Anticommutation bounds for the Kitaev–Ising model on an 11-site fragment of the honeycomb lattice

With Pauli matrices X, Y, Z on 11 sites, H is the sum of
−ZᵢZⱼ + 3XᵢXⱼ on i–j = 2–3, 6–7, 9–10
−ZᵢZⱼ + 3YᵢYⱼ on i–j = 1–2, 4–6, 5–7, 9–11
2ZᵢZⱼ on i–j = 2–4, 3–5, 7–9, 8–10
Bound its lowest eigenvalue E₀.

Bounds, including those on the stars' eigenvalues, are rounded outwards (lower ones down, upper ones up). Percentages come from the printed bounds.

The 18 terms alone give E₀ ≥ −7×1 − 7×3 − 4×2 = −36. If strings P anticommute in pairs, (Σ cP)² = Σ c². Split H into such groups, and add up their minima:
  3X₂X₃ + 3Y₁Y₂ + 2Z₂Z₄ ≥ −√22
  3X₆X₇ + 3Y₄Y₆ ≥ −√18
  3X₉X₁₀ + 3Y₉Y₁₁ + 2Z₇Z₉ ≥ −√22
  3Y₅Y₇ + 2Z₃Z₅ ≥ −√13
  the 8 terms left, one by one, ≥ −9
So E₀ ≥ −7×1 − 2×√22 − √18 − √13 − 2 ≥ −26.230.

Halving some terms between two groups does better:
  −Z₂Z₃ + 1.5Y₁Y₂ ≥ −√3.25
  1.5X₂X₃ − Z₁Z₂ ≥ −√3.25
  1.5X₂X₃ + 1.5Y₁Y₂ + Z₂Z₄ ≥ −√5.5
  −Z₆Z₇ + 1.5Y₄Y₆ ≥ −√3.25
  1.5X₆X₇ − Z₄Z₆ ≥ −√3.25
  1.5X₆X₇ + 1.5Y₅Y₇ + Z₇Z₉ ≥ −√5.5
  −Z₉Z₁₀ + 1.5Y₉Y₁₁ ≥ −√3.25
  1.5X₉X₁₀ + 1.5Y₉Y₁₁ + Z₇Z₉ ≥ −√5.5
  1.5X₉X₁₀ + 2Z₈Z₁₀ ≥ −2.5
  1.5Y₄Y₆ + Z₂Z₄ ≥ −√3.25
  −Z₅Z₇ ≥ −1
  1.5Y₅Y₇ + 2Z₃Z₅ ≥ −2.5
  −Z₉Z₁₁ ≥ −1
So E₀ ≥ −6×√3.25 − 3×√5.5 − 2×2.5 − 2×1 ≥ −24.853.

Or split H into stars, each with half of each of one site's bonds. Their lowest eigenvalues are at least −2 for {1,11}, −3.099 for {2,7,9}, −2.303 for {3,4,5,10}, −2.68 for {6} and −1 for {8}, so E₀ ≥ −26.189.

From above, take a stabilizer state with Z₁Z₂ = Z₄Z₆ = Z₅Z₇ = Z₉Z₁₁ = +1 and Y₁Y₂ = Y₄Y₆ = Y₅Y₇ = Y₉Y₁₁ = Z₈Z₁₀ = −1. The other 9 terms average 0, as each anticommutes with one of these (Z₂Z₃ with Y₁Y₂, X₂X₃ with Z₁Z₂, Z₆Z₇ with Y₄Y₆, X₆X₇ with Z₄Z₆, Z₉Z₁₀ with Y₉Y₁₁, X₉X₁₀ with Z₉Z₁₁, Z₂Z₄ with Y₁Y₂, Z₃Z₅ with Y₅Y₇, …). So E₀ ≤ −4×3 − 2 − 4×1 = −18.

A Lanczos vector on 2048 states certifies E₀ ≤ −22.48210. Relative to that upper bound, the groups are 11% off, the stars 16% and the stabilizer state 20%. A moment bound minimizes ⟨H⟩ requiring only ⟨O†O⟩ ≥ 0, for O in the span of 1 and:
  the 33 single Paulis (79 moments after symmetry): no gain over −36
  the 18 terms, knowing only which anticommute (Lovász): E₀ ≥ −24.061, 7.0% off
  the terms, with their true products (149 moments): E₀ ≥ −24.061, 7.0% off
  + all strings on a site or bond (414 moments, 0.1 s): E₀ ≥ −22.788, 1.4% off
  + products of touching terms (819 moments, 0.3 s): E₀ ≥ −22.549, 0.30% off
  + products of any two terms (2384 moments, 6 s): E₀ ≥ −22.48299, 0.0040% off

Uncertified means of each type of term:
term | Lovász | last relaxation | a ground state
ZZ on 2–3, 6–7, 9–10 | 0.674 | 0.551 | 0.552
XX | −0.542 | −0.465 | −0.465
ZZ on 1–2, 4–6, 5–7, … | 0.840 | 0.856 | 0.856
YY | −0.717 | −0.714 | −0.714
ZZ on 2–4, 3–5, 7–9, … | −0.650 | −0.582 | −0.582